Density-matrix conditions for 6-aminofulvene in the Pariser–Parr–Pople model

The molecule is C₆H₇N, with the SMILES NC=C1C=CC=C1. Its seven heavy atoms, numbered in that order, have one π orbital each, and the seven bonds are 1–2–…–7 and 3–7. The Hamiltonian is H = −t Σ hᵢⱼ + Σ εᵢnᵢ + U Σ nᵢ↑nᵢ↓ + Σ Vᵢⱼ(nᵢ − zᵢ)(nⱼ − zⱼ), where hᵢⱼ = Σσ (c†ᵢσ cⱼσ + h.c.) hops along a bond. Here t = 2.4 eV and U = 8 eV. The site energy εᵢ is −8 eV on nitrogen 1, and 0 elsewhere. The core charge zᵢ is 2 on atom 1, and 1 elsewhere. The geometry is idealized as flat, with bonds of 1.4 Å, regular rings, radial bonds from the rings and 120° angles in the chains; 1–2–3–7 is trans. The last sum has each pair of atoms once. At r Å apart, Vᵢⱼ is the screened form U/(2√(1 + 0.6117r²)) rounded to 0.01 eV, which at the shortest distances gives 2.70 eV at 1.40 Å, 1.97 eV at 2.265 Å and 1.87 eV at 2.42 Å.

We bound E₀, the lowest energy of this finite lattice model with eight π electrons and any spin, by minimizing ⟨H⟩ under conditions that every two-electron density matrix obeys. The dual solutions are verified in interval arithmetic.

Bounds are rounded outwards (lower ones down, upper ones up). Gaps, gains and their percentages come from the printed numbers.

The Hückel levels are −8.726, −4.992, −2.193, −1.483, 0.981, 3.883 and 4.530 eV, so eight free electrons close a shell below a gap of 2.464 eV. The best determinant found, which breaks spin symmetry with |n↑ − n↓| up to 0.21, gives E₀ ≤ −19.016 eV and a Lanczos vector of spin 0 over 1225 determinants gives E₀ ≤ −20.298 eV, a correlation energy of 1.282 eV.

Averaged over spin rotations, the one- and two-electron density matrices have 665 distinct entries, which fix ⟨H⟩ and are tied by ⟨Σnᵢ⟩ = 8 and ⟨c†c(Σnᵢ − 8)⟩ = 0. Condition D asks for ⟨A†A⟩ ≥ 0 for every combination A of products cc, which gives blocks of 28 singlet and 21 triplet pairs. Alone, it lets all 28 electron pairs take the ground state of two electrons with the one-body terms divided by 7, after the products of charges are expanded. That energy is at least −3.9917 eV for a singlet and −3.9900 eV for a triplet, so E₀ ≥ 51.67 + 28×(−3.9917) = −60.0976 eV. This puts 4.47 electrons in one orbital.

Q does the same for c†c†, and G for c†c less a constant, with 49 charge and 49 spin operators. T1 and T2 ask for ⟨A†A + AA†⟩ ≥ 0 with A made of ccc or of c†cc, in which three-electron terms cancel; T2 has 343 spin-½ and 147 spin-3/2 operators.

conditions | largest block | seconds | E₀ ≥ | gap/correlation energy
DQ | 28 | 0.4 | −21.595 | 101%
DG | 49 | 1.1 | −20.737 | 34%
DQG | 49 | 1.1 | −20.520 | 17%
DQG + T1 | 112 | 2.6 | −20.353 | 4.3%
DQG + T2 terms within a bond | 49 | 1.2 | −20.520 | 17%
DQG + T2 terms on any two atoms | 133 | 2.1 | −20.435 | 11%
DQG + T1 + T2 | 343 | 28 | −20.323 | 2.0%

The optima found violate the missing conditions by these lowest eigenvalues, for A with a unit vector of coefficients over distinct products of spin orbitals.

optimum | Q (singlet, triplet) | G (charge, spin) | T1 (spin ½, 3/2) | T2 (spin ½, 3/2)
D | −3.0, −3.0 | −12, −13 | −3.0, −3.0 | −13, −13
DQ | imposed | −0.22, −0.15 | −0.098, −0.056 | −0.27, −0.19
DG | −0.042, −0.011 | imposed | −0.036, −0.013 | −0.053, −0.036
DQG | imposed | imposed | −0.016, −0.0089 | −0.023, −0.017
DQG + T1 | imposed | imposed | imposed | −0.0043, −0.0030

A most violated T2 operator at the DQG optimum has 2%, 51% and 47% of its weight on one, two and three atoms. Of the 0.197 eV that T1 and T2 gain together, T1 alone brings 85% and T2 within bonds 0%. Taking one block out of DQG lowers its unrounded bound (in eV) by 0.318 for G's charge block, 0.280 for G's spin block, 0.165 for Q's singlets, 0.094 for D's singlets, 0.014 for Q's triplets and 0.003 for D's triplets. Some of the uncertified optimal moments compare with the trial state's as follows.

moment | DQ | DQG | all five | trial state
⟨n₁⟩ | 1.772 | 1.785 | 1.792 | 1.793
⟨n₂⟩ | 0.917 | 0.904 | 0.900 | 0.898
⟨n₃⟩ | 1.054 | 1.064 | 1.070 | 1.070
⟨n₄⟩ | 1.079 | 1.075 | 1.075 | 1.075
⟨n₅⟩ | 1.052 | 1.051 | 1.047 | 1.047
⟨n₁↑n₁↓⟩ | 0.774 | 0.788 | 0.796 | 0.798
⟨n₂↑n₂↓⟩ | 0.096 | 0.126 | 0.129 | 0.129
⟨n₃↑n₃↓⟩ | 0.155 | 0.206 | 0.223 | 0.226
⟨n₄↑n₄↓⟩ | 0.167 | 0.191 | 0.202 | 0.204
⟨n₅↑n₅↓⟩ | 0.149 | 0.181 | 0.189 | 0.191
⟨h₁₂⟩ | 0.952 | 0.933 | 0.925 | 0.925
⟨h₂₃⟩ | 1.345 | 1.340 | 1.388 | 1.400
⟨h₃₄⟩ | 0.826 | 0.833 | 0.802 | 0.796
⟨h₃₇⟩ | 0.826 | 0.832 | 0.801 | 0.795
⟨h₄₅⟩ | 1.480 | 1.412 | 1.469 | 1.481
⟨S₁·S₂⟩ | −0.126 | −0.091 | −0.090 | −0.090
⟨S₂·S₃⟩ | −0.423 | −0.289 | −0.298 | −0.300
⟨S₃·S₄⟩ | −0.187 | −0.119 | −0.092 | −0.086
⟨S₃·S₇⟩ | −0.188 | −0.119 | −0.092 | −0.086
natural occupation 3 | 1.921 | 1.901 | 1.909 | 1.913
natural occupation 4 | 1.918 | 1.847 | 1.878 | 1.887
natural occupation 5 | 0.084 | 0.171 | 0.137 | 0.125
natural occupation 6 | 0.080 | 0.079 | 0.072 | 0.070

As the electron number N varies, the first three rungs give these lower bounds.

N | best determinant | trial spin | E₀ ≤ | DQ | DG | DQG | last gap/correlation energy
6 | −20.354 | 1 | −21.227 | −22.652 | −21.793 | −21.617 | 45%
7 | −21.225 | 1/2 | −22.192 | −23.637 | −22.917 | −22.622 | 44%
8 | −19.016 | 0 | −20.298 | −21.595 | −20.737 | −20.520 | 17%
9 | −13.226 | 1/2 | −14.037 | −15.121 | −14.670 | −14.256 | 27%
10 | −3.320 | 0 | −4.111 | −4.783 | −4.843 | −4.168 | 7.2%